Order of two Bloch levels at M in a hexagonal lattice with space group P6̄2c

A particle in the infinite continuum has H = −∇² + V, with

V = −0.3 C₁ + 0.1 C₂
C₁ = [sin x − sin y − sin(x − y)] sin z
C₂ = [sin(2x − y) − sin(x − 2y) − sin(x + y)] cos 2z

The coordinates are the phases bᵢ·r of the cell's reciprocal basis, so ∇² = ∂x² + ∂x∂y + ∂y² + 0.25∂z², with energies in units of ħ²b₁²/2m. Reciprocal vectors G = (h, j, l) have integer entries, and |G|² = h² + hj + j² + 0.25l².

At Bloch vector k = (1/2, 0, 0), sector A is even under (x, y, z) → (−x, −x + y, z + π) and (x, y, −z + π). Sector B is odd under (−x, −x + y, −z) and (−x, −x + y, z + π). Bound their lowest levels, E_A and E_B, and Δ = E_B − E_A.

Bounds are rounded outwards (lower ones down, upper ones up), and each term in a sum's upper bound is rounded up. Percentages, and bounds on Δ for this V, come from the printed numbers.

Term by term V ≥ −(0.3×3 + 0.1×3) = −1.2, and subdividing the cell proves V ≥ v = −0.78.

Sector A has symmetrized waves of kinetic energy 0.25, 0.5, 0.75, …, of which seven are needed.

function | kinetic energy t | mean square
f₁ = cos(x/2) | 0.25 | 1/2
f₂ = sin(x/2) sin z | 0.5 | 1/4
f₃ = sin(3x/2 − y) sin z + sin(x/2 + y) sin z | 2 | 1/2
f₄ = sin(3x/2) sin z | 2.5 | 1/4
f₅ = sin(3x/2 − y) cos 2z − sin(x/2 + y) cos 2z | 2.75 | 1/2
f₆ = sin(3x/2 − 2y) cos 2z + sin(x/2 − 2y) cos 2z | 4.25 | 1/2
f₇ = sin(5x/2 − y) cos 2z − sin(3x/2 + y) cos 2z | 5.75 | 1/2

C₁f₁ = (1/2) f₂ − (1/2) f₃ + (1/2) f₄
C₂f₁ = (1/2) f₅ − (1/2) f₆ + (1/2) f₇
Vf₁ = −0.15 f₂ + 0.15 f₃ − 0.15 f₄ + 0.05 f₅ − 0.05 f₆ + 0.05 f₇

So f₁ has energy θ = 0.25, and squared couplings (after normalization) w₂ = 0.15²/2 = 0.01125, w₃ = 0.15² = 0.0225, w₄ = 0.15²/2 = 0.01125, w₅ = 0.05² = 0.0025, w₆ = 0.05² = 0.0025 and w₇ = 0.05² = 0.0025. W = V − v is nonnegative with mean 0.78 in f₁, so Cauchy–Schwarz gives W ≥ |Wf₁⟩⟨Wf₁|/⟨f₁, Wf₁⟩ (Aronszajn). This rank-one term lifts the lowest level of −∇² + v from −0.53 to at least E, for any E between that and the next level, −0.28, at which Σ w/(t + v − E) ≤ 0.78²/(E + 0.53) − 0.78. At E = −0.29 the left side is 0.01125/0.01 + 0.0225/1.51 + 0.01125/2.01 + 0.0025/2.26 + 0.0025/3.76 + 0.0025/5.26 ≤ 1.125 + 0.015 + 0.006 + 0.002 + 0.001 + 0.001 = 1.150 and the right is at least 1.755, so E_A ≥ −0.29. V averages 0 in f₂, so f₁ + u f₂ has energy (0.25 − 0.15 u + 0.25 u²)/(1 + 0.5 u²), and u = 0.52 gives E_A ≤ 0.22.

Sector B starts at t = 0.25, 0.5, 1, …, of which eight are needed.

function | t | mean square
g₁ = sin(x/2) | 0.25 | 1/2
g₂ = cos(x/2) sin z | 0.5 | 1/4
g₃ = cos(x/2 − y) sin z | 1 | 1/4
g₄ = cos(3x/2 − y) sin z + cos(x/2 + y) sin z | 2 | 1/2
g₅ = cos(3x/2) sin z | 2.5 | 1/4
g₆ = cos(3x/2 − y) cos 2z − cos(x/2 + y) cos 2z | 2.75 | 1/2
g₇ = cos(3x/2 − 2y) cos 2z − cos(x/2 − 2y) cos 2z | 4.25 | 1/2
g₈ = cos(5x/2 − y) cos 2z − cos(3x/2 + y) cos 2z | 5.75 | 1/2

C₁g₁ = (1/2) g₂ − g₃ + (1/2) g₄ − (1/2) g₅
C₂g₁ = (1/2) g₆ + (1/2) g₇ − (1/2) g₈
Vg₁ = −0.15 g₂ + 0.3 g₃ − 0.15 g₄ + 0.15 g₅ + 0.05 g₆ + 0.05 g₇ − 0.05 g₈

Here θ = 0.25, and w₂ = 0.15²/2 = 0.01125, w₃ = 0.3²/2 = 0.045, w₄ = 0.15² = 0.0225, w₅ = 0.15²/2 = 0.01125, w₆ = 0.05² = 0.0025, w₇ = 0.05² = 0.0025 and w₈ = 0.05² = 0.0025. Now W has mean 0.78, and E = −0.29 lies between −0.53 and −0.28. The sum is 0.01125/0.01 + 0.045/0.51 + 0.0225/1.51 + 0.01125/2.01 + 0.0025/2.26 + 0.0025/3.76 + 0.0025/5.26 ≤ 1.125 + 0.089 + 0.015 + 0.006 + 0.002 + 0.001 + 0.001 = 1.239, against 0.78²/0.24 − 0.78 ≥ 1.755, so E_B ≥ −0.29. V averages 0 in g₃, so g₁ + u g₃ has energy (0.25 + 0.3 u + 0.5 u²)/(1 + 0.5 u²), and u = −0.37 gives E_B ≤ 0.20.

So far −0.51 ≤ Δ ≤ 0.49, which leaves the order open. Now let P project on a sector's n functions of least kinetic energy, listed above or not. Ritz's upper bound ignores the rest. Schur's lower bound keeps the couplings to them, but lowers V to −0.78 among them. Aronszajn's lowers W = V + 0.78 ≥ 0 to WP(PWP)⁻¹PW, and also bounds the second level, which Temple's inequality needs.

sector | n | Ritz (upper) | Schur | Aronszajn | Temple | (upper − best lower)/splitting | time
A | 1 | 0.25 | −0.31 | −0.29 | no bound | 1645% | 4 ms
A | 4 | 0.199 | 0.147 | 0.152 | −0.162 | 143% | 5 ms
A | 9 | 0.192 | 0.153 | 0.157 | −0.065 | 107% | 7 ms
A | 21 | 0.1686 | 0.1671 | 0.1671 | 0.1425 | 4.6% | 9 ms
A | 47 | 0.167421 | 0.167340 | 0.167340 | 0.165103 | 0.25% | 16 ms
A | 104 | 0.1673499 | 0.1673482 | 0.1673482 | 0.1672730 | 0.0052% | 44 ms
A | 236 | 0.16734839 | 0.16734838 | 0.16734838 | 0.16734833 | 3.0×10⁻⁵% | 0.2 s
B | 1 | 0.25 | −0.31 | −0.29 | no bound | 1645% | 5 ms
B | 4 | 0.163 | 0.114 | 0.120 | −0.031 | 131% | 5 ms
B | 9 | 0.145 | 0.130 | 0.131 | 0.068 | 43% | 6 ms
B | 21 | 0.1360 | 0.1342 | 0.1342 | 0.1177 | 5.5% | 9 ms
B | 47 | 0.134584 | 0.134517 | 0.134518 | 0.133375 | 0.20% | 15 ms
B | 105 | 0.13452531 | 0.13452447 | 0.13452447 | 0.13449878 | 0.0026% | 37 ms
B | 232 | 0.13452453 | 0.13452452 | 0.13452452 | 0.13452448 | 3.0×10⁻⁵% | 0.1 s

Hence −0.03282387 ≤ Δ ≤ −0.03282385, and B is lower. Among all the levels at this k (uncertified), E_A is band 2 and E_B is band 1.

First-order perturbation theory gives Δ = 0, missing the splitting. Second order gives 0.25 − 0.01125/0.25 − 0.0225/1.75 − 0.01125/2.25 − 0.0025/2.5 − 0.0025/4 − 0.0025/5.5 ≈ 0.1851 for A, which is provably too high, by about 54% of |Δ|. For B it gives 0.25 − 0.01125/0.25 − 0.045/0.75 − 0.0225/1.75 − 0.01125/2.25 − 0.0025/2.5 − 0.0025/4 − 0.0025/5.5 ≈ 0.1251, which is provably too low, by about 29% of |Δ|.

With λV in place of V, the two unrounded second-order sums predict Δ ≈ −0.06 λ².

λ | predicted | certified Δ
−1 | −0.0600 | [−0.0329, −0.0328]
0.25 | −0.00375 | [−0.00363, −0.00362]
0.5 | −0.0150 | [−0.0131, −0.0130]
1 | −0.0600 | [−0.0329, −0.0328]
2 | −0.240 | [−0.0273, −0.0272]
4 | −0.960 | [−0.00597, −0.00595]